Sum-rule bounds on the π polarizability of 1,2-azaborine

1,2-Azaborine, C₄H₆BN, is the planar ring NH–BH–CH–CH–CH–CH, numbered 1 to 6 in that order. The ring atoms lie on a circle in the yz plane, with z pointing from its centre to N1 and numbers increasing from +z towards +y, and outside bonds are radial. It has N1–B2 = 1.44, B2–C3 = 1.52, C3–C4 = 1.38, C4–C5 = 1.42, C5–C6 = 1.37, C6–N1 = 1.36, N–H = 1.01, B–H = 1.19 and C–H = 1.09 Å. Ĥ is the Coulomb Hamiltonian of 6 π electrons (36 more are frozen) in 6 orbitals: π₁² π₂² π₃² of Hartree–Fock (RHF) in cc-pVDZ, and the 3 virtual π combinations closest to the STO-3G space. Its rounded integrals define a finite-basis problem, not the continuum one. Energies are in Eh, with totals counted from E(RHF) = −234.153 Eh. The Fock levels are π₁ −0.533 (47% on N1), π₂ −0.390 (36% on C4), π₃ −0.299 (30% on C3), π₄ 0.212 (30% on C4), π₅ 0.279 (42% on B2) and π₆ 0.458. Percentages are uncertified weights of orbitals on atoms and, below, of vectors in excitations i → a of the RHF determinant (only the largest are listed).

ψ is the lowest of 175 ¹A′ states (in Cs). An excited state n, at ω above it, has strength s = |⟨n|Y|ψ⟩|², where Y sums the electrons' coordinates. Bound α_yy = 2Σs/ω, and likewise α_zz, in atomic units, from the sums m_k = Σsωᵏ, which are expectation values in ψ, and a sharp floor under ω. Bounds are rounded outwards. Widths are taken from the printed bounds; other table entries, intermediate steps and diagnostics use unrounded values.

Y takes ψ into 174 excited ¹A′ states, as 48% π₃ → π₄, 22% π₂ → π₅ and 8.8% π₃ → π₅. The lowest (57% π₃ → π₄) has ω ≥ Δ = 0.269. Both ψ and Δ come from an untimed diagonalization, and are then verified. The sums are m₀ = 4.28319, m₁ = 1.76386, m₂ = 0.767276 and m₃ = 0.358243. Putting every ω at Δ gives Unsöld's α_yy ≤ 2m₀/Δ = 8.5664/0.269 ≈ 31.9. The mean is a₁ = m₁/m₀ = 0.41181, so by convexity α_yy ≥ 8.5664/0.41181 ≈ 20.8. With the variance b₁² = m₂/m₀ − a₁² ≈ 0.00955, the worst case is a 2×2 matrix with elements a₁, b₁ and a* that has one level at Δ. That needs a* = 0.269 + 0.00955/(0.41181 − 0.269) ≈ 0.3359, so α_yy ≤ 8.5664/(0.41181 − 0.00955/0.3359) ≈ 22.4. From m₃ the true element is a₂ ≈ 0.6217, and 8.5664/(0.41181 − 0.00955/0.6217) ≈ 21.60 is a lower bound again. In general the sums through m_2k fix k Lanczos steps, and α_yy = 2m₀/(a₁ − b₁²/(a₂ − b₂²/…)). As the derivatives of 1/ω alternate in sign, this is too low when cut off after a_k (Gauss), and too high when closed by the a* that puts a pole at Δ (Radau):
k | a_k | b_k | a* | α_yy ≥ | ≤ | width/middle
1 | 0.4118 | 0.09772 | 0.3359 | 20.8 | 22.4 | 7.4%
2 | 0.6217 | 0.3540 | 0.7073 | 21.60 | 21.95 | 1.6%
3 | 0.9256 | 0.3508 | 0.8328 | 21.843 | 21.905 | 0.28%
4 | 1.165 | 0.4373 | 0.8451 | 21.884 | 21.897 | 0.059%
5 | 1.297 | 0.5163 | 0.8590 | 21.8912 | 21.8940 | 0.013%

The 5 steps take 0.4 ms. At k = 2, Gauss puts the rounded strengths 3.709 at 0.373 and 0.574 at 0.660, and Radau 0.946 at 0.269, 3.289 at 0.444 and 0.048 at 1.028. The uncertified spectrum's main lines are 0.745 at 0.270 (57% π₃ → π₄), 0.957 at 0.384 (34% π₂ → π₅) and 2.10 at 0.459 (27% π₂ → π₅). Radau's pole at Δ gives 32% of its bound, and the real level 25% of α_yy. The upper side has 16% of the unrounded slack. The oscillator strengths sum to 2m₁ = 3.53, against 6 active electrons.

Z takes ψ into 174 excited ¹A′ states, as 42% π₃ → π₅, 37% π₂ → π₄ and 9.5% π₃ → π₄. The lowest (57% π₃ → π₄) has ω ≥ Δ = 0.269. Here m₀ = 4.125, so α_zz ≤ 8.250/0.269 ≈ 30.7, and then:
k | a_k | b_k | a* | α_zz ≥ | ≤ | width/middle
1 | 0.4293 | 0.07261 | 0.3019 | 19.21 | 20.04 | 4.2%
2 | 0.7499 | 0.2942 | 0.4621 | 19.53 | 19.65 | 0.61%
3 | 0.8211 | 0.4238 | 0.7692 | 19.588 | 19.616 | 0.14%

By each table's last row, the difference α_yy − α_zz lies in [2.2752, 2.3060], and its sign is settled at k = 1. At a frequency ν < 0.269, 2/ω becomes 1/(ω − ν) + 1/(ω + ν). At k = 5, the ν² coefficient of α_yy lies in [167.38, 167.97], and α_yy(ν) in:
ν | k = 1 | k = 2 | k = 5
0.081 | [21.6, 23.8] | [22.61, 23.16] | [23.0619, 23.0703]
0.16 | [24.5, 29.5] | [26.1, 28.1] | [27.612, 27.689]
0.24 | [31.5, 66.1] | [35.8, 55.6] | [47.8, 51.8]